Weighted clusters for a compass-type model on the hyperkagome lattice, K = (1, 1, 1)

Spins 1/2 with Pauli matrices σ = (X, Y, Z) sit on the infinite hyperkagome lattice (corner-sharing triangles in three dimensions). Its 3D cell has six sites (A1, A2, B1, B2, C1, C2), and B1(−1,−1,0) is B1 shifted by (−1,−1,0) cells. Each cell's twelve bonds form three symmetry classes:
class 1, K₁ = 1: x-bonds A1–B1, A2–B1(−1,−1,0); y-bonds A1–B2, A2–B2 (making chains)
class 2, K₂ = 1: x-bonds A1–C1, A2–C2(0,0,1); y-bonds A1–C2, A2–C1(−1,0,0) (making chains)
class 3, K₃ = 1: z-bonds B1–C1(0,1,0), B1–C2, B2–C1, B2–C2(0,0,1) (making chains)
H = Σ K σᵞᵢσᵞⱼ counts each bond once. Here γ is the bond's own axis. Bound the ground-state energy per site, e.

Bounds are rounded outwards (lower ones down, upper ones up). Gaps and percentages come from the printed numbers.

Let k₁, k₂, k₃ be the means of ⟨σᵞσᵞ⟩ over each class. Then e = (2/3)k₁ + (2/3)k₂ + (2/3)k₃. A symmetry that permutes the bonds' axes permutes X, Y and Z with them, by a rotation that includes time reversal if the permutation is odd. A site's half of its bonds splits by axis into anticommuting sums, with norms (1, 1) at A1, (1, 1) at B1 and (0.5, 0.5, 1) at C1. Their squares add, so e ≥ −(1/3)√(1² + 1²) − (1/3)√(1² + 1²) − (1/3)√(0.5² + 0.5² + 1²) ≥ −1.3511.

Any state bounds e from above. These repeat a unit along the given cell vectors, perhaps with commuting or disjoint gates on top, so that interval arithmetic can evaluate them on the infinite lattice.
optimized unit | repeated by | e ≤
six unentangled spins | (1,0,0) (0,1,0) (0,0,1) | −0.9128
six spins with 12 commuting gates exp(−iθSᶻSᶻ), one a bond, in local axes | (1,0,0) (0,1,0) (0,0,1) | −1.0080
one 13-site and one 11-site cluster | (1,1,2) (1,1,0) (1,−1,0) | −0.9844
one 13-site and one 11-site cluster joined by two 4-site and three 3-site gates | (1,2,1) (1,0,1) (1,0,−1) | −1.0253

For Anderson's cluster bound, spread one cell's total couplings, 4 for k₁, 4 for k₂ and 4 for k₃, over the matching terms in a cluster, to make an operator W. Averaged over its symmetry copies, ⟨W⟩ = 6e in the ground state, so e ≥ λ/6 for its lowest eigenvalue λ. The weights can be tuned, and other terms added with weights that cancel over equivalent places, since neither changes that average. These are six of 47 clusters tried with tuned weights, each the best trade-off of bound and simplicity in its size range, except V, picked as a weaker contrast:
I, C1 with its four neighbours: C1, A1, A2(1,0,0), B2, B1(0,−1,0)
II, a triangle with four of its six neighbours: A1, B2, C1, A2(1,0,0), B1(0,−1,0), B1, C2
III, A1 with its four neighbours and four further sites: A1, B1, B2, C1, C2, A2(1,0,0), A2(0,0,−1), B1(0,−1,0), B2(0,0,−1)
IV, A1 with its four neighbours and six further sites: A1, B1, B2, C1, C2, A2(1,0,0), A2(0,0,−1), B1(0,−1,0), B2(0,0,−1), C1(0,1,0), C2(0,0,1)
V, C1 with its four neighbours and six further sites: C1, A1, A2(1,0,0), B2, B1(0,−1,0), C2(0,−1,0), C2(0,0,1), A2, A1(0,−1,0), C2, C2(1,0,1)
VI, B1 with its four neighbours and eight further sites: B1, A1, A2(1,1,0), C2, C1(0,1,0), B2, B2(1,1,0), C1, C2(1,1,1), B2(0,1,0), B2(0,0,−1), A1(0,1,0), A2(0,0,−1)

The table has certified lower bounds on e, with the number of free weights in brackets. The gap is from a row's best bound to the best trial state's energy, relative to that energy's magnitude, 1.0253.
cluster | sites | bonds by class | equal weights | tuned weights | added pair terms | added four-site terms | gap | seconds
I | 5 | 2+2+2 | −1.1005 | none free | none free | none free | 7.3% | <0.1
II | 7 | 3+3+3 | −1.1137 | −1.0953 (6) | −1.0908 (28) | not run | 6.4% | 0.3
III | 9 | 4+4+4 | −1.0922 | −1.0845 (3) | −1.0845 (14) | not run | 5.8% | 0.3
IV | 11 | 4+4+6 | −1.1446 | −1.0806 (4) | −1.0806 (17) | not run | 5.4% | 4
V | 11 | 4+6+4 | −1.2418 | −1.1005 (4) | −1.1005 (16) | not run | 7.3% | 3
VI | 13 | 6+6+6 | −1.1022 | −1.0748 (6) | −1.0743 (28) | not run | 4.8% | 68
On VI, tuned weights close 36% of the gap from −1.1022 and added pair terms 0.65%. The 9 sites of III beat the 11 of V by 0.016.

Number the sites of IV from 1 to 11. Each row's terms share its weight evenly.
for | terms | equal weight | mean in a ground state of that W | tuned weight
k₁ | 1–2, 1–3 | 2 | −0.486 | 3
k₁ | 6–8, 7–9 | 2 | −0.787 | 1
k₂ | 1–4, 1–5 | 2 | −0.516 | 2.4
k₂ | 4–6, 5–7 | 2 | −0.444 | 1.6
k₃ | 2–5, 3–4 | 4/3 | −0.558 | 2.5
k₃ | 2–10, 3–11 | 4/3 | −0.851 | 0.1
k₃ | 4–8, 5–9 | 4/3 | −0.391 | 1.4
Equal weights let k₃ be −0.851 on 2–10 but −0.391 on the equivalent 4–8. Tuning gives these two terms the weights 0.050 and 0.70, and both means become −0.588 in a mixture of the tuned W's lowest states. With these rounded weights, interval Cholesky factorization proves W ≥ −6.4839, so e ≥ −1.0807. The table's −1.0806 comes from a separate certificate, with the weights tuned to seven decimals.

The best lower bound is the table's entry for VI with added pair terms, whose certificate isn't printed. So −1.0743 ≤ e ≤ −1.0253, which is 0.1125 to 0.1615 below the unentangled state's −0.9128. Diagonalizing 12 sites with periods (1,1,0) (1,0,1) (0,1,1) gives an uncertified −1.0587.
uncertified mean | optimum of cluster VI | best trial state | difference × coefficient in e
k₁ | −0.5868 | −0.5225 | 0.0429
k₂ | −0.4499 | −0.3940 | 0.0373
k₃ | −0.5747 | −0.6216 | −0.0313
The last column adds up to 0.0489, which differs from cluster VI's gap of 0.0490 owing to rounding.

Retuning cluster IV, without added terms, at other values of K₃ gives these bounds, beside its uncertified means:
K₃ | e ≥ | k₁ | k₂ | k₃
0.25 | −0.8850 | −0.69 | −0.60 | −0.17
0.5 | −0.9263 | −0.67 | −0.56 | −0.32
0.75 | −0.9924 | −0.64 | −0.50 | −0.47
1.25 | −1.1866 | −0.56 | −0.37 | −0.68
1.5 | −1.3060 | −0.51 | −0.32 | −0.75
2 | −1.5722 | −0.43 | −0.25 | −0.84
Used as a trial state at another K₃, the original ground state has energy e + ((2/3)k₃)(K₃ − 1), which can't be below that row's bound. Since e ≤ −1.0253, K₃ = 2 gives k₃ ≥ (−1.5722 + 1.0253)/(2/3) ≥ −0.821 and K₃ = 0.5 gives k₃ ≤ (−0.9263 + 1.0253)/(−1/3) ≤ −0.297.